Raising a lower bound with T1 and T2 operators, a few at a time: 5 electrons in 6 orbitals of the radical cation of disilane with its Si1–Si2 bond stretched to 4.40 Å, in a state of higher spin

H₆Si₂⁺, the radical cation of disilane (SMILES [SiH3][SiH3], with its heavy atoms numbered from the left), with its Si1–Si2 bond stretched from 2.69 to 4.40 Å. Bond lengths in Å: Si2–H6, Si2–H8 1.46. We keep 5 electrons in 6 delocalized ROHF/def2-SVP orbitals of the doublet, named by their main parts, and freeze the other 28. Filled in the mean field: 1 = σ(Si2–H6) + σ(Si2–H8), 2 = σ(Si2–H6) − σ(Si2–H8). Half filled: 3 = σ(Si1–Si2). Empty: 4 = σ*(Si1–Si2), 5 = σ*(Si2–H6) + σ*(Si2–H8), 6 = σ*(Si2–H6) − σ*(Si2–H8).

Let a_p and b_p remove an up and a down electron from orbital p, and E_pq = a_p†a_q + b_p†b_q. Then H = Σ h_pq E_pq + ½ Σ (pq|rs) (E_pq E_rs − δ_qr E_ps) is defined by these rounded integrals, with h_pq = h_qp and (pq|rs) = (qp|rs) = (rs|pq). Any others are set to zero. That can drop small repulsion integrals, apart from their mean field, which we add to h. With that and the rounding, this H is only a model of the active space. Energies are in millihartree.
h11 = −2194, h22 = −2029, h33 = −1303, h44 = −1267, h55 = −1535, h66 = −1378, h13 = 9, h14 = 10, h15 = −74, h26 = 30, h34 = 337, h35 = −32, h45 = 6
(11|11) = 445, (11|22) = 426, (11|33) = 221, (11|44) = 232, (11|55) = 424, (11|66) = 373, (22|22) = 430, (22|33) = 211, (22|44) = 220, (22|55) = 408, (22|66) = 380, (33|33) = 279, (33|44) = 263, (33|55) = 211, (33|66) = 222, (44|44) = 268, (44|55) = 223, (44|66) = 228, (55|55) = 430, (55|66) = 366, (66|66) = 382
(12|12) = 160, (13|13) = 15, (14|14) = 20, (15|15) = 75, (16|16) = 42, (23|23) = 7, (24|24) = 8, (25|25) = 76, (26|26) = 68, (34|34) = 99, (35|35) = 9, (36|36) = 11, (45|45) = 15, (46|46) = 12, (56|56) = 81
(11|13) = −13, (11|14) = 5, (11|15) = 15, (11|26) = −25, (11|34) = −94, (11|35) = 12, (22|13) = −15, (22|14) = 8, (22|15) = −20, (22|26) = −35, (22|34) = −86, (22|35) = 14, (22|45) = −6, (33|13) = 19, (33|14) = −20, (33|15) = 19, (33|26) = 20, (33|45) = −8, (44|13) = 12, (44|14) = −14, (44|15) = 25, (44|26) = 22, (55|13) = −18, (55|14) = 12, (55|26) = −44, (55|34) = −88, (55|35) = 11, (66|13) = −5, (66|15) = −14, (66|26) = −6, (66|34) = −89, (66|35) = 10
(12|16) = −36, (12|23) = −16, (12|24) = 10, (12|25) = −83, (12|36) = 24, (12|46) = −22, (12|56) = 100, (13|14) = −17, (13|15) = 6, (13|26) = 13, (13|35) = 6, (13|45) = −10, (14|15) = −5, (14|26) = −13, (14|34) = 6, (14|35) = −8, (14|45) = 13, (15|26) = 48, (15|34) = −17, (15|35) = −10, (15|45) = 9, (16|23) = 10, (16|24) = −9, (16|25) = 46, (16|56) = −41, (23|24) = −7, (23|25) = 12, (23|56) = −13, (24|25) = −9, (24|56) = 10, (25|36) = −14, (25|46) = 12, (25|56) = −69, (26|34) = −13, (26|35) = −9, (26|45) = 7, (35|45) = −11, (36|46) = −11, (36|56) = 15, (46|56) = −13

Here we take a higher spin than the mean field has, and keep the same orbitals and geometry.

E₀ is the lowest energy of this finite-basis H for 5 electrons with total spin 3/2. ⟨H⟩ is linear in the moments γ_pq = ⟨E_pq⟩ and Γ(pq|rs) = ⟨E_pq E_rs⟩ − δ_qr γ_ps, the spin-free one- and two-electron reduced density matrices (RDMs). As H is real, we can take the state to be real, with γ_pq = γ_qp and Γ(pq|rs) = Γ(rs|pq) = Γ(qp|sr). Minimizing ⟨H⟩ over all values of the moments that meet a chosen set of necessary conditions is a semidefinite program, and gives a lower bound (the variational 2-RDM method, or bootstrap).

Our operators are the excitations E_pq, the triplet excitations M_pq = √6 b_p†a_q, the singlet pairs S_pq = b_q a_p + b_p a_q, the triplet pairs T_pq = √6 a_q a_p, the hole pairs S† and T†, and c_p = √2 a_p and c†. The square roots only clear fractions. Averaging a state over all directions of its spin leaves γ and Γ unchanged, so we always do so, for trial states too. Then γ and Γ determine the averages of our operators' products, through ⟨a_p†a_q⟩ = γ_pq/2, ⟨a_p†b_r†b_s a_q⟩ = [2Γ(pq|rs) + Γ(ps|rq)]/6 and ⟨a_p†a_r†a_s a_q⟩ = [Γ(pq|rs) − Γ(ps|rq)]/6, and the same with a and b exchanged.

The N-representability conditions that we impose are:
- Sum rules, two for the number of electrons and one for the total spin: Σ γ_pp = 5, Σ_r Γ(pq|rr) = 4γ_pq and Σ Γ(pq|qp) = −10.
- The square O†O has ⟨O†O⟩ ≥ 0 for every real combination O of the operators in a chosen basis, so that their moment matrix ⟨A†B⟩ is positive semidefinite. It has a block for each type of operator, and the constant 1 counts as type E. Complete blocks give the P (S, T), Q (S†, T†) and G (E, M) conditions.

For a cubic operator O, the three-body terms cancel in the anticommutator {O†, O} = O†O + OO†, which we take as its square. So ⟨{O†, O}⟩ ≥ 0 is one more condition on the same moments (Erdahl). Cubic operators in the basis get blocks of their own, with entries ⟨{A†, B}⟩. The blocks Ec and Ma hold the products E_pq c_r (spin 1/2) and M_pq a_r (spin 3/2), and if complete they give the T2 condition. Sc and Ta hold S_pq c_r (spin 1/2) and T_pq a_r (spin 3/2), and give T1. Not all are independent, as S_pq c_r + S_qr c_p + S_rp c_q = 0. As in the T2′ condition, block Ec can also take linear operators L′ and L″, through ⟨(O + L′)†(O + L′) + (O + L″)(O + L″)†⟩ ≥ 0. We still write this as ⟨{O†, O}⟩, counting L′ and L″ among O's terms and marking them, as in c1′ and c1″.

This H is small enough to diagonalize, so we do that first. To make a trial state, we take the main kets of the exact lowest state, and optimize and round their amplitudes. This trial state, which we don't normalize, gives an upper bound. In its kets, pq creates the singlet pair a_p†b_q† + a_q†b_p†, pp creates a_p†b_p†, and a lone p creates a_p†.
ψ = 200|11 2 3 4⟩ − 20|11 3 4 6⟩ + 15|12 3 4 5⟩ − 13|55 2 3 4⟩ − 10|11 2 4 5⟩ − 10|22 1 3 6⟩ − 10|22 1 4 6⟩ − 10|25 1 3 4⟩ − 8|11 2 3 5⟩ − 8|14 2 3 5⟩ + 8|56 1 3 4⟩ − 7|33 1 2 4⟩ − 6|22 3 4 6⟩ − 6|44 1 2 3⟩ + 5|33 1 2 5⟩ − 5|66 2 3 4⟩ + 3|34 1 2 5⟩ − 3|44 1 2 5⟩ + 3|55 1 2 3⟩ + 3|55 1 2 4⟩ + 2|55 3 4 6⟩ + |55 1 4 6⟩
Its energy is U ≈ −6433.514, and its correlation energy, counted from the determinant of its most occupied natural orbitals, is 29. The orbitals hold 1.96, 0.99, 1.00, 1.00, 0.04 and 0.02 electrons, each rounded separately. By the gap we mean U minus the lower bound, and by a gain or loss a rise or fall of the lower bound. We also use E₀ to judge our progress and decide when to stop.

We start with every linear and quadratic operator in the basis. The bound is then −6448.29.

At each step we look for single operators or small groups that would rule out the current minimizer, and shortlist them, mainly by cheap estimates that use ψ. We try each candidate by solving again, and keep the one that raises the bound most per operator. Those that we show or work through are picked afterwards: the winner, and a sample that favours large gains and violations. Choices are made before rounding, and ties or very near ties are broken arbitrarily. Gains, losses and computed bounds follow from the rounded gaps, so a very small gain or loss shows as zero. Moments, matrix entries, weights and other diagnostics are each rounded from unrounded values, so they can disagree in the last digits, or show as zero when small. Numbers are computed in floating point unless they are called proved. Proved bounds are rounded outwards, and the windows between them come from the printed numbers, as do percentages. By the minimizer we mean the optimal moments, taken near their analytic centre if they aren't unique.

In tables, O combines the new operators, and perhaps some already in the basis, so that its square has a negative average at the minimizer.

Step 1, showing only what we keep:
step | gap | add | O | ⟨{O†, O}⟩ | in ψ | gain
1 | 14.78 | E41c2, E41c6, E42c5, E46c5 | E42c5 + 0.3 E41c6 − 0.2 E41c2 − 0.1 E46c5 | −0.083 | 0.030 | 3.03

The dual solution is a certificate: it writes ⟨H⟩ as the bound plus nonnegative terms, such as weighted squares. A term's slack is its value in ψ, so the slacks add up to the gap and show where the bound, or ψ, falls short. In a tight certificate, an operator's square can therefore have a large weight only if the operator nearly annihilates ψ. A certificate's split into squares isn't unique, so squares that we quote in different places can come from different splits.

Step 2. The gap is 11.75. We try 29 candidates, and show 5.
Slack in each block or other part of the certificate, leaving out any that rounds to zero: E 4.1, M 0.6, S 2.9, S† 2.7, T 0.1, Ec 1.4.
Terms with most slack, taking at most one from each block: the square of E23 − 0.73 E12 − 0.56 E56 − 0.11 E63 + … with weight 81 has 1.4; the square of E42c5 + 0.93 E41c6 − 0.11 E46c5 − 0.11 E41c2 with weight 43 has 1.4.
Gains from some candidates: E31c5 → 0.53; E31c5, E32c6 and E35c1 → 1.38; c6″ → 0.10; S13c5 → 0.44; S13c5, S23c6 and S35c1 → 1.58.
A larger group can help where its members can't. So when progress is slow, we may also add many of a block's operators at once, and repeatedly drop those that the certificate needs least. Of the groups along the way that are small enough for one step (never over 14) and keep over 15% of the gain that the pruning starts with, we take the one that gains most per operator. Blocks that are hardly violated or lack fewer than four operators are left out. A dash means that the operators added gain too little to be worth pruning, or that pruning left no such group. In blocks Ec, Ma and Sc the pruning starts from only 64 of the missing operators.
block | lowest eigenvalue if complete | missing operators | gain from all | group left by pruning | its gain | per operator
Ec | −0.071 | 224 | 8.98 | E31c5, E32c6 | 1.14 | 0.57
Ma | −0.012 | 90 | 0.24 | – | – | –
Sc | −0.078 | 90 | 7.73 | S13c5, S14c5, S22c5 | 1.24 | 0.41
We keep E31c5 and E32c6.

Step 3, showing only what we keep:
step | gap | add | O | ⟨{O†, O}⟩ | in ψ | gain
3 | 10.61 | E12c5, E31c2, E32c5, E36c5 | E32c5 − 0.2 E31c2 + 0.1 E12c5 − 0.1 E36c5 | −0.039 | 0.031 | 1.08

If a square averages to −v at the minimizer, forcing it up to zero should raise the bound by about kv²/2, where k is its stiffness. A new operator often gains more than that, since it allows other squares too. One extra solve gives the stiffness of every square: 1/k = gᵀ(∇²Φ)⁻¹g, where g is the gradient of that average with respect to the independent moments, and Φ = −μ Σ log det is the interior-point solver's barrier, summed over the blocks and scalar inequalities, at the central path's point with μ = gap/200.

Step 4. The gap is 9.53. We try 48 candidates, and show 10.
add | lowest eigenvector of the enlarged matrix | eigenvalue −v | eigenvector's square in ψ | k | kv²/2 | gain
E21c2 | 0.9 E31c5 + 0.4 E32c6 − 0.04 E21c2 | −0.0038 | 0.012 | 23000 | 0.17 | 0.18
E22c2, E31c6, E33c2 | 0.9 E32c5 + 0.4 E31c6 − 0.2 E42c5 − 0.1 E31c2 + … | −0.0091 | 0.018 | 7900 | 0.33 | 0.35
E34c5, E35c1 | 0.7 E31c5 − 0.5 E35c1 + 0.4 E32c6 + 0.2 E34c5 | −0.012 | 0.021 | 640 | 0.05 | 0.21
E35c1, E44c1 | 0.7 E35c1 − 0.6 E31c5 − 0.4 E32c6 − 0.07 E44c1 | −0.014 | 0.017 | 1600 | 0.16 | 0.37
E41c4 | 0.9 E31c5 + 0.4 E32c6 − 0.03 E41c4 | −0.0018 | 0.012 | 32000 | 0.05 | 0.09
E65c5 | 0.6 E32c5 − 0.5 E42c5 − 0.4 E41c6 − 0.3 E65c5 + … | −0.0041 | 0.019 | 16000 | 0.13 | 0.21
S11c5, S14c5 | 0.9 S14c5 − 0.3 S11c5 | −0.013 | 0.0088 | 860 | 0.07 | 0.07
S11c5, S14c5, S45c1 | 0.7 S14c5 − 0.7 S45c1 − 0.3 S11c5 | −0.030 | 0.016 | 530 | 0.24 | 0.25
S14c5, S22c5, S45c1 | 0.7 S14c5 − 0.6 S45c1 − 0.3 S22c5 | −0.029 | 0.013 | 720 | 0.30 | 0.31
S14c5, S45c1 | 0.7 S14c5 − 0.7 S45c1 | −0.023 | 0.019 | 590 | 0.16 | 0.17
We keep E65c5. Since E65c5 takes an electron from the nearly empty orbital 5, and its adjoint takes an electron from the nearly empty orbital 6, both nearly annihilate ψ, and its square averages to only 0.025 there. The new certificate has E65c5 in the square of E42c5 + 0.96 E41c6 − 0.6 E32c5 + 0.44 E65c5 + …, with weight 28, and its cross terms with E65c5 supply −15 of the coefficient −26 of Γ(23|65) in ⟨H⟩.

Step 5. The gap is 9.32. We try 48 candidates, and show 14.
(a) The minimizer has Γ(11|44) = 1.82 (1.95 in ψ). For A = S14c5, B = S45c1 and C = S22c5,
⟨{A†, A}⟩ = 4 − 2γ11 − 2γ44 − 2γ55 + 2Γ(11|44) + Γ(11|55) + 2Γ(14|41) + Γ(44|55) = −0.009
⟨{A†, B}⟩ = −2 + γ11 + γ44 + γ55 − Γ(11|44) − Γ(14|41) + Γ(15|51) − Γ(44|55) − Γ(45|54) = 0.017, ⟨{B†, B}⟩ = 4 − 2γ11 − 2γ44 − 2γ55 + Γ(11|44) + Γ(11|55) + 2Γ(44|55) + 2Γ(45|54) = −0.010
⟨{A†, C}⟩ = 4Γ(12|42) = 0.02, ⟨{B†, C}⟩ = −2Γ(12|42) = −0.01, ⟨{C†, C}⟩ = 8 − 8γ22 − 4γ55 + 4Γ(22|22) + 4Γ(22|55) = 0.05
So O = A − 0.9B − 0.3C has ⟨{O†, O}⟩ = −0.061, against 0.025 in ψ.
Adding S14c5, S22c5 and S45c1 would give the enlarged matrix the lowest eigenvalue −0.031, whose eigenvector's square has stiffness 700, which suggests a gain of 0.34. They gain 0.37, and separately they gain 0.05, 0.00 and 0.10.
(b) The minimizer has Γ(35|53) = −0.055 (−0.026 in ψ; coefficient 9 in ⟨H⟩, counting every term with this moment). For A = E35c1, B = E31c5 and C = E44c1,
⟨{A†, A}⟩ = 2γ33 − Γ(11|33) + Γ(11|55) + 2Γ(35|53) = 0.008
⟨{A†, B}⟩ = −γ33 − Γ(13|31) + Γ(15|51) − Γ(35|53) = 0.006, ⟨{B†, B}⟩ = 2γ33 + Γ(11|55) + 2Γ(13|31) − Γ(33|55) = 0.006
⟨{A†, C}⟩ = 2Γ(35|44) = 0.13, ⟨{B†, C}⟩ = −Γ(35|44) = −0.07, ⟨{C†, C}⟩ = 2γ44 + 2Γ(44|44) = 1.91
So O = A − 0.8B − 0.1C has ⟨{O†, O}⟩ = −0.016, against 0.034 in ψ.
Adding E35c1 and E44c1 would give eigenvalue −0.016 and stiffness 1400, so we expect 0.18. They gain 0.40, and separately they gain 0.17 and 0.09.
Gains from other candidates: E15c1, E35c1 and E44c1 → 0.49; E21c2 → 0.18; E31c3 → 0.17; E31c6 → 0.17; E41c5, E42c6 and E45c1 → 0.22; E42c4 → 0.14; E44c5 → 0.11; E61c1 → 0.17; S11c5, S14c5 and S45c1 → 0.32; S13c5 → 0.01; S14c5 and S45c1 → 0.24; S22c6 and S66c2 → 0.01.
We keep E35c1 and E44c1. The new certificate has E44c1 in the square of E31c5 + 0.59 E32c6 − 0.54 E35c1 + 0.06 E44c1, with weight 27.

Step 6. The gap is 8.92. We try 48 candidates, and show 6.
The minimizer has Γ(11|44) = 1.83 (1.95 in ψ). For A = S14c5, B = S45c1 and C = S22c5,
⟨{A†, A}⟩ = 4 − 2γ11 − 2γ44 − 2γ55 + 2Γ(11|44) + Γ(11|55) + 2Γ(14|41) + Γ(44|55) = −0.006
⟨{A†, B}⟩ = −2 + γ11 + γ44 + γ55 − Γ(11|44) − Γ(14|41) + Γ(15|51) − Γ(44|55) − Γ(45|54) = 0.014, ⟨{B†, B}⟩ = 4 − 2γ11 − 2γ44 − 2γ55 + Γ(11|44) + Γ(11|55) + 2Γ(44|55) + 2Γ(45|54) = −0.003
⟨{A†, C}⟩ = 4Γ(12|42) = 0.019, ⟨{B†, C}⟩ = −2Γ(12|42) = −0.010, ⟨{C†, C}⟩ = 8 − 8γ22 − 4γ55 + 4Γ(22|22) + 4Γ(22|55) = 0.05
So O = A − 0.8B − 0.4C has ⟨{O†, O}⟩ = −0.044, against 0.023 in ψ.
Adding S14c5, S22c5 and S45c1 would give eigenvalue −0.024 and stiffness 880, so we expect 0.25. They gain 0.27, and separately they gain 0.03, 0.00 and 0.01.
Other candidates:
add | eigenvector | −v | in ψ | k | kv²/2 | gain
E33c5, E41c5, E45c1 | 0.7 E41c5 − 0.7 E45c1 + 0.1 E35c1 − 0.1 E31c5 + … | −0.014 | 0.014 | 540 | 0.05 | 0.14
E34c2 | 0.8 E32c5 − 0.6 E34c2 + 0.2 E42c5 − 0.1 E65c5 + … | −0.0048 | 0.014 | 2600 | 0.03 | 0.08
E61c1 | 0.6 E65c5 − 0.5 E32c5 + 0.5 E42c5 + 0.05 E61c1 + … | −0.0031 | 0.014 | 23000 | 0.11 | 0.17
S13c5, S23c6 | S13c5 + 0.3 S23c6 | −0.0092 | 0.0089 | 1200 | 0.05 | 0.07
S14c5, S45c1 | 0.7 S14c5 − 0.7 S45c1 | −0.018 | 0.019 | 750 | 0.12 | 0.15
We keep E61c1. To see why E65c5 and E61c1 go together, note that E65c5|55 2 3 4⟩ = E61c1|11 2 3 4⟩. These kets have amplitudes −13 and 200 in ψ, so they cancel in E65c5 + 0.065 E61c1. Its square averages to 0.017 in ψ, against 0.025 for E65c5 alone.

Step 7. The gap is 8.75. We try 48 candidates, and show 10.
Terms with most slack: the square of E42c5 + 0.91 E41c6 + 0.63 E65c5 − 0.25 E32c5 + … with weight 41 has 1.2; the square of S11† + 0.97 S22† − 0.27 S26† + 0.11 S55† + … with weight 44 has 0.7; the square of E15 − 0.75 E45 + 0.56 E26 − 0.41 E14 + … with weight 49 has 0.7.
The off-diagonal moments that lower the minimizer's energy most, relative to ψ, are Γ(12|21) = −1.00 (−0.96 in ψ; coefficient 160 in ⟨H⟩), Γ(15|15) = −0.19 (−0.13 in ψ; coefficient 75 in ⟨H⟩), Γ(16|25) = −0.070 (−0.040 in ψ; coefficient 92 in ⟨H⟩) and Γ(15|26) = −0.060 (−0.038 in ψ; coefficient 96 in ⟨H⟩).
The minimizer has γ44 = 0.96 (1.00 in ψ) and Γ(44|55) = 0.059 (0.034 in ψ). For A = E43c5, B = E31c5, C = E34c5 and D = E44c5,
⟨{A†, A}⟩ = 2γ44 + Γ(33|55) + 2Γ(34|43) − Γ(44|55) = 0.0012
⟨{A†, B}⟩ = 2Γ(13|43) = −0.0053, ⟨{B†, B}⟩ = 2γ33 + Γ(11|55) + 2Γ(13|31) − Γ(33|55) = 0.0114
⟨{A†, C}⟩ = 2Γ(34|34) = 0.001, ⟨{B†, C}⟩ = 2Γ(13|34) + Γ(14|55) = −0.017, ⟨{C†, C}⟩ = 2γ33 − Γ(33|55) + 2Γ(34|43) + Γ(44|55) = 0.09
⟨{A†, D}⟩ = 2Γ(34|44) + Γ(34|55) = −0.002, ⟨{B†, D}⟩ = 2Γ(13|44) = −0.078, ⟨{C†, D}⟩ = 2γ34 + 2Γ(34|44) − Γ(34|55) = 0.00, ⟨{D†, D}⟩ = 2γ44 + 2Γ(44|44) = 1.92
So O = A + 0.7B + 0.1C + 0.03D has ⟨{O†, O}⟩ = −0.0036, against 0.016 in ψ.
Adding E34c5, E43c5 and E44c5 would give eigenvalue −0.011 and stiffness 1200, so we expect 0.07. They gain 0.24, and separately they gain 0.05, 0.07 and 0.11.
Other candidates:
add | eigenvector | −v | in ψ | k | kv²/2 | gain
E16c1 | 0.7 E41c6 + 0.7 E42c5 + 0.3 E65c5 + 0.03 E16c1 + … | −0.0013 | 0.012 | 46000 | 0.04 | 0.10
E31c6 | 0.8 E32c5 + 0.5 E31c6 − 0.3 E65c5 + 0.1 E41c6 + … | −0.0054 | 0.013 | 9900 | 0.14 | 0.22
E34c5, E43c5 | 0.7 E31c5 + 0.5 E43c5 − 0.4 E35c1 + 0.4 E32c6 + … | −0.0080 | 0.013 | 1200 | 0.04 | 0.12
E36c6 | 0.7 E31c5 + 0.5 E32c6 − 0.4 E35c1 − 0.05 E36c6 + … | −0.0021 | 0.016 | 31000 | 0.07 | 0.09
E41c5, E45c1 | 0.7 E41c5 − 0.7 E45c1 + 0.1 E31c5 − 0.04 E44c1 + … | −0.012 | 0.016 | 510 | 0.04 | 0.05
S13c5, S22c5, S35c1 | 0.8 S13c5 − 0.4 S35c1 + 0.4 S22c5 | −0.021 | 0.012 | 650 | 0.14 | 0.16
S14c5, S22c5, S45c1 | 0.7 S14c5 − 0.6 S45c1 − 0.3 S22c5 | −0.025 | 0.013 | 890 | 0.28 | 0.30
S14c5, S45c1 | 0.7 S14c5 − 0.7 S45c1 | −0.019 | 0.019 | 780 | 0.14 | 0.18
S45c1 | S45c1 | −0.0032 | 0.016 | 1500 | 0.01 | 0.01
We keep E31c6. Since E31c6 takes an electron from the nearly empty orbital 6, and its adjoint puts an electron into the nearly full orbital 1, both nearly annihilate ψ, and its square averages to only 0.025 there. The new certificate has E31c6 in the square of E32c5 + 0.54 E31c6 − 0.52 E65c5 − 0.09 E31c2 + …, with weight 36, and its cross terms with E31c6 supply 39 of the coefficient 200 of Γ(12|65) in ⟨H⟩.

Step 8. The gap is 8.53. We try 50 candidates, and show 11.
Slack by part: E 2.0, M 0.4, S 1.9, S† 1.7, Ec 2.5.
The minimizer has Γ(11|33) = 1.92 (1.95 in ψ) and γ55 = 0.061 (0.036 in ψ). For A = S13c5,
⟨{A†, A}⟩ = 4 − 2γ11 − 2γ33 − 2γ55 + 2Γ(11|33) + Γ(11|55) + 2Γ(13|31) + Γ(33|55) = −0.0050
So O = A has ⟨{O†, O}⟩ = −0.0050, against 0.011 in ψ.
Adding S13c5 would give eigenvalue −0.0050 and stiffness 900, so we expect 0.01. It gains 0.01.
Other candidates:
add | eigenvector | −v | in ψ | k | kv²/2 | gain
E11c6 | 0.6 E41c6 + 0.6 E42c5 + 0.4 E65c5 − 0.017 E11c6 + … | −0.0019 | 0.013 | 29000 | 0.05 | 0.13
E15c1 | 0.8 E31c5 − 0.5 E35c1 + 0.4 E32c6 − 0.04 E15c1 + … | −0.0027 | 0.014 | 10000 | 0.04 | 0.08
E21c5, E22c6, E25c5 | 0.5 E65c5 − 0.5 E21c5 + 0.4 E41c6 − 0.4 E32c5 + … | −0.0068 | 0.0093 | 7900 | 0.18 | 0.46
E21c5, E25c5 | 0.6 E65c5 − 0.4 E21c5 − 0.4 E32c5 + 0.3 E42c5 + … | −0.0055 | 0.010 | 9700 | 0.15 | 0.35
E45c5 | 0.7 E31c5 − 0.5 E35c1 + 0.4 E32c6 − 0.06 E45c5 + … | −0.0030 | 0.016 | 8300 | 0.04 | 0.08
E55c6 | 0.6 E65c5 + 0.5 E42c5 − 0.4 E32c5 + 0.1 E55c6 + … | −0.0017 | 0.013 | 47000 | 0.07 | 0.13
S13c5, S22c5 | 0.9 S13c5 + 0.4 S22c5 | −0.015 | 0.0079 | 990 | 0.11 | 0.13
S13c5, S22c5, S35c1 | 0.8 S13c5 − 0.5 S35c1 + 0.4 S22c5 | −0.021 | 0.012 | 600 | 0.13 | 0.16
S14c5 | S14c5 | −0.0085 | 0.011 | 1600 | 0.06 | 0.08
S45c1 | S45c1 | −0.0049 | 0.016 | 1500 | 0.02 | 0.03
We keep E21c5 and E25c5.

Step 9. The gap is 8.18. We try 30 candidates, and show 7.
The minimizer has Γ(11|33) = 1.91 (1.95 in ψ) and γ55 = 0.062 (0.036 in ψ). For A = S13c5 and B = S22c5,
⟨{A†, A}⟩ = 4 − 2γ11 − 2γ33 − 2γ55 + 2Γ(11|33) + Γ(11|55) + 2Γ(13|31) + Γ(33|55) = −0.004
⟨{A†, B}⟩ = 4Γ(12|32) = −0.022, ⟨{B†, B}⟩ = 8 − 8γ22 − 4γ55 + 4Γ(22|22) + 4Γ(22|55) = 0.05
So O = A + 0.4B has ⟨{O†, O}⟩ = −0.014, against 0.010 in ψ.
Adding S13c5 and S22c5 would give eigenvalue −0.012 and stiffness 860, so we expect 0.06. They gain 0.07, and separately they gain 0.01 and 0.00.
Other candidates:
add | eigenvector | −v | in ψ | k | kv²/2 | gain
E11c6 | 0.6 E41c6 + 0.5 E42c5 + 0.4 E65c5 − 0.018 E11c6 + … | −0.0020 | 0.010 | 29000 | 0.06 | 0.15
E22c6 | 0.6 E41c6 + 0.5 E42c5 + 0.4 E65c5 − 0.03 E22c6 + … | −0.0014 | 0.010 | 31000 | 0.03 | 0.11
E34c5 | 0.8 E31c5 − 0.5 E35c1 + 0.4 E32c6 + 0.3 E34c5 + … | −0.0079 | 0.017 | 540 | 0.02 | 0.06
E56c5 | 0.5 E42c5 + 0.5 E65c5 − 0.4 E21c5 − 0.2 E56c5 + … | −0.0039 | 0.010 | 12000 | 0.09 | 0.25
S13c5 | S13c5 | −0.0041 | 0.011 | 870 | 0.01 | 0.01
S14c5 | S14c5 | −0.0073 | 0.011 | 1600 | 0.04 | 0.05
We keep E56c5. The new certificate has E56c5 in the square of E42c5 + 0.87 E41c6 + 0.85 E65c5 − 0.2 E56c5 + …, with weight 36.

Step 10. The gap is 7.93. We try 48 candidates, and show 10.
The minimizer has γ44 = 0.95 (1.00 in ψ) and Γ(44|55) = 0.063 (0.034 in ψ). For A = E41c5, B = E31c5 and C = E34c5,
⟨{A†, A}⟩ = 2γ44 + Γ(11|55) + 2Γ(14|41) − Γ(44|55) = 0.0012
⟨{A†, B}⟩ = 2γ34 + 2Γ(13|41) − Γ(34|55) = −0.0025, ⟨{B†, B}⟩ = 2γ33 + Γ(11|55) + 2Γ(13|31) − Γ(33|55) = 0.011
⟨{A†, C}⟩ = 2Γ(14|34) = −0.017, ⟨{B†, C}⟩ = 2Γ(13|34) + Γ(14|55) = −0.022, ⟨{C†, C}⟩ = 2γ33 − Γ(33|55) + 2Γ(34|43) + Γ(44|55) = 0.10
So O = A + 0.6B + 0.3C has ⟨{O†, O}⟩ = −0.0070, against 0.016 in ψ.
Adding E34c5 and E41c5 would give eigenvalue −0.010 and stiffness 550, so we expect 0.03. They gain 0.08, and separately they gain 0.05 and 0.00.
Other candidates:
add | eigenvector | −v | in ψ | k | kv²/2 | gain
E43c6 | 0.6 E42c5 − 0.5 E43c6 + 0.5 E41c6 + 0.2 E65c5 + … | −0.0049 | 0.013 | 5000 | 0.06 | 0.21
E44c6 | 0.5 E41c6 + 0.5 E42c5 − 0.4 E31c6 − 0.04 E44c6 + … | −0.0022 | 0.0094 | 27000 | 0.07 | 0.17
c6″ | 0.5 E41c6 + 0.5 E42c5 + 0.4 E65c5 − 0.04 c6″ + … | −0.0021 | 0.010 | 30000 | 0.07 | 0.17
S13c5, S22c5, S34c5 | 0.9 S13c5 + 0.3 S22c5 + 0.2 S34c5 | −0.016 | 0.0083 | 570 | 0.07 | 0.09
S14c5 | S14c5 | −0.0070 | 0.011 | 1600 | 0.04 | 0.05
S14c5, S22c5 | S14c5 − 0.2 S22c5 | −0.011 | 0.0066 | 1500 | 0.09 | 0.09
S14c5, S22c5, S45c1 | 0.8 S14c5 − 0.6 S45c1 − 0.2 S22c5 | −0.023 | 0.012 | 830 | 0.22 | 0.23
S14c5, S24c6, S45c1 | 0.8 S14c5 − 0.6 S45c1 + 0.2 S24c6 | −0.022 | 0.015 | 900 | 0.22 | 0.28
S14c5, S45c1 | 0.8 S14c5 − 0.6 S45c1 | −0.019 | 0.018 | 790 | 0.14 | 0.17
We keep E43c6.

Step 11. The gap is 7.72. We try 48 candidates, and show 6.
The minimizer has Γ(11|44) = 1.82 (1.95 in ψ). For A = S14c5 and B = S45c1,
⟨{A†, A}⟩ = 4 − 2γ11 − 2γ44 − 2γ55 + 2Γ(11|44) + Γ(11|55) + 2Γ(14|41) + Γ(44|55) = −0.006
⟨{A†, B}⟩ = −2 + γ11 + γ44 + γ55 − Γ(11|44) − Γ(14|41) + Γ(15|51) − Γ(44|55) − Γ(45|54) = 0.014, ⟨{B†, B}⟩ = 4 − 2γ11 − 2γ44 − 2γ55 + Γ(11|44) + Γ(11|55) + 2Γ(44|55) + 2Γ(45|54) = −0.001
So O = A − 0.8B has ⟨{O†, O}⟩ = −0.029, against 0.030 in ψ.
Adding S14c5 and S45c1 would give eigenvalue −0.018 and stiffness 720, so we expect 0.12. They gain 0.13, and separately they gain 0.02 and 0.00.
Other candidates:
add | eigenvector | −v | in ψ | k | kv²/2 | gain
E34c5, E44c5 | 0.8 E31c5 − 0.5 E35c1 + 0.3 E32c6 + 0.2 E34c5 + … | −0.0091 | 0.014 | 700 | 0.03 | 0.11
E44c6 | 0.5 E41c6 + 0.4 E42c5 + 0.4 E65c5 − 0.04 E44c6 + … | −0.0021 | 0.0093 | 31000 | 0.07 | 0.18
E62c6 | 0.5 E41c6 + 0.5 E42c5 + 0.4 E65c5 + 0.2 E62c6 + … | −0.0021 | 0.0091 | 20000 | 0.04 | 0.13
c5″ | 0.8 E31c5 − 0.5 E35c1 + 0.3 E32c6 + 0.04 c5″ + … | −0.0028 | 0.013 | 7200 | 0.03 | 0.06
S14c5, S24c6, S45c1 | 0.8 S14c5 − 0.6 S45c1 + 0.2 S24c6 | −0.021 | 0.015 | 830 | 0.18 | 0.24
We keep E44c6.

Step 12. The gap is 7.54. We try 48 candidates, and show 6.
add | eigenvector | −v | in ψ | k | kv²/2 | gain
E21c1, E25c1, E61c5 | 0.8 E21c5 − 0.4 E25c1 + 0.2 E21c1 − 0.2 E61c5 + … | −0.011 | 0.011 | 1600 | 0.10 | 0.17
E32c3 | 0.6 E32c5 − 0.4 E65c5 + 0.4 E31c6 − 0.04 E32c3 + … | −0.0013 | 0.0088 | 51000 | 0.04 | 0.10
E44c5 | 0.8 E31c5 − 0.5 E35c1 + 0.3 E32c6 + 0.04 E44c5 + … | −0.0027 | 0.013 | 7400 | 0.03 | 0.05
c2′ | 0.6 E32c5 − 0.4 E65c5 + 0.4 E31c6 + 0.04 c2′ + … | −0.0015 | 0.0090 | 53000 | 0.06 | 0.12
S14c5, S45c1 | 0.8 S14c5 − 0.6 S45c1 | −0.016 | 0.018 | 670 | 0.09 | 0.10
S22c5, S26c5 | S22c5 − 0.2 S26c5 | −0.019 | 0.0085 | 400 | 0.07 | 0.08
We keep c2′.

At steps 3, 4 and 12 we also tried adding many operators at once and pruning them, but got no better small group. With 21 operators added, the bound is −6440.93 and the gap is 7.42. We stop here, after trying two more steps and undoing them, because they gain little per operator. The first one's best candidate, E21c1, would gain only 0.10. Adding many operators at once and pruning them gives no better small group.

To judge what completing one block would gain, we can add up kv²/2 over the negative eigenvectors that it would have at the last minimizer:
block | lowest eigenvalue | Σ kv²/2 | gain
Ec | −0.039 | 6.1 | 4.65
Ma | −0.0026 | <0.01 | 0.01
Sc | −0.049 | 2.6 | 3.81
Ta | 0.093 | 0 | 0.00
Completing every cubic block would leave a gap of 1.881.

Call an orbital full if it holds over 1.5 electrons in ψ, empty if under 0.5, and otherwise half-full. This is what the bound loses when a whole class of operators is taken out of the basis, leaving aside the constant and any linear operators:
block | takes electrons from | puts them into | operators | loss
Ec | empty, half-full | full | 1 | 0.33
Ec | empty, full | half-full | 5 | 3.71
Ec | empty, empty | half-full | 3 | 2.54
Ec | full, half-full | half-full | 3 | 1.48
Ec | empty, half-full | half-full | 5 | 6.43
Ec | empty, empty | empty | 2 | 0.98
Ec | full, full | empty | 1 | 0.71

A cheaper search takes the candidate with the highest score per operator at each step, without trying the others. Let −v be the lowest eigenvalue that the candidate's block would have at the minimizer, and s the average in ψ of that eigenvector's square. To offset the factors √6, we divide the violations in blocks Ma and Ta by 1.5 before comparing them. From the same start, each score picks up to 13 operators, and stops sooner if it finds no candidate that fits. These are its picks, and the gap after each:
By the violation v: S22c5 and S26c5 → 14.11; S13c5 → 13.04; S14c2 and S24c5 → 12.22; S14c5 → 11.41; S46c5 → 10.62; S13c2 and S23c5 → 10.18; S33c4 → 9.99; S36c5 → 9.56; S44c1 → 9.48; S45c1 → 9.24.
By the relative violation v/(v + s): S13c5 → 14.12; S14c5 → 13.68; S26c5 → 13.51; S22c5 → 12.65; S26c1 → 12.54; S23c6 → 11.88; S35c1 → 11.37; S33c5 → 11.19; S24c6 → 10.72; S34c5 → 10.65; S11c4 → 10.33; S24c1 and S45c2 → 9.63.
By their product v²/(v + s): S22c5 and S26c5 → 14.11; S13c5 → 13.04; S14c5 → 12.65; S24c1 and S45c2 → 11.72; E31c2 and E32c5 → 11.13; E36c5 → 10.58; S14c2, S24c5 and S46c5 → 9.89; S33c5 → 9.85.
By the estimate kv²/2, capped at gap × v/(v + s): E31c5 → 14.10; E32c6 → 13.16; S14c2, S24c5 and S46c5 → 11.41; S14c6 → 10.69; E36c6 → 10.47; S22c5 and S26c5 → 10.05; S14c5 → 9.84; E21c2 → 9.68; E35c1 → 9.36; E52c6 → 9.08.
The search above, which also added many operators at once and pruned them, left 8.92 after 13 operators.

The sum-of-squares certificate for the conditions that we chose, rounded to rational numbers and verified in exact arithmetic, proves E₀ ≥ −6440.94. These are some of its main squares:
weight | operator | slack
126 | S12† − 0.2 S16† − 0.19 S25† − 0.17 S23† + … | 0.5
114 | E25 − 0.49 E12 + 0.4 E46 − 0.37 E36 + … | 0.3
55 | S11† + 0.57 S22† − 0.2 S26† − 0.2 S13† + … | 0.6
46 | E42c5 + 0.9 E41c6 + 0.58 E65c5 − 0.35 E21c5 + … | 1.0
41 | E32c5 + 0.7 E31c6 − 0.59 E65c5 + 0.4 E21c5 + … | 0.7
14 | E31c5 − 0.68 E35c1 + 0.45 E32c6 + 0.05 E44c1 | 0.4
Note that S22†|11 3 4 6⟩ = −2 S26†|11 2 3 4⟩. These kets have amplitudes −20 and 200 in ψ, so they cancel in S22† − 0.2 S26†. Its square averages to 0.0085 in ψ, against 0.051 for S22† alone.

With the trial state, we have proved −6440.94 ≤ E₀ ≤ −6433.51, a window of 7.43, or 26% of ψ's correlation energy. Our earlier diagonalization gave E₀ ≈ −6433.78, so the lower bound is off by 7.16 and the upper by 0.27.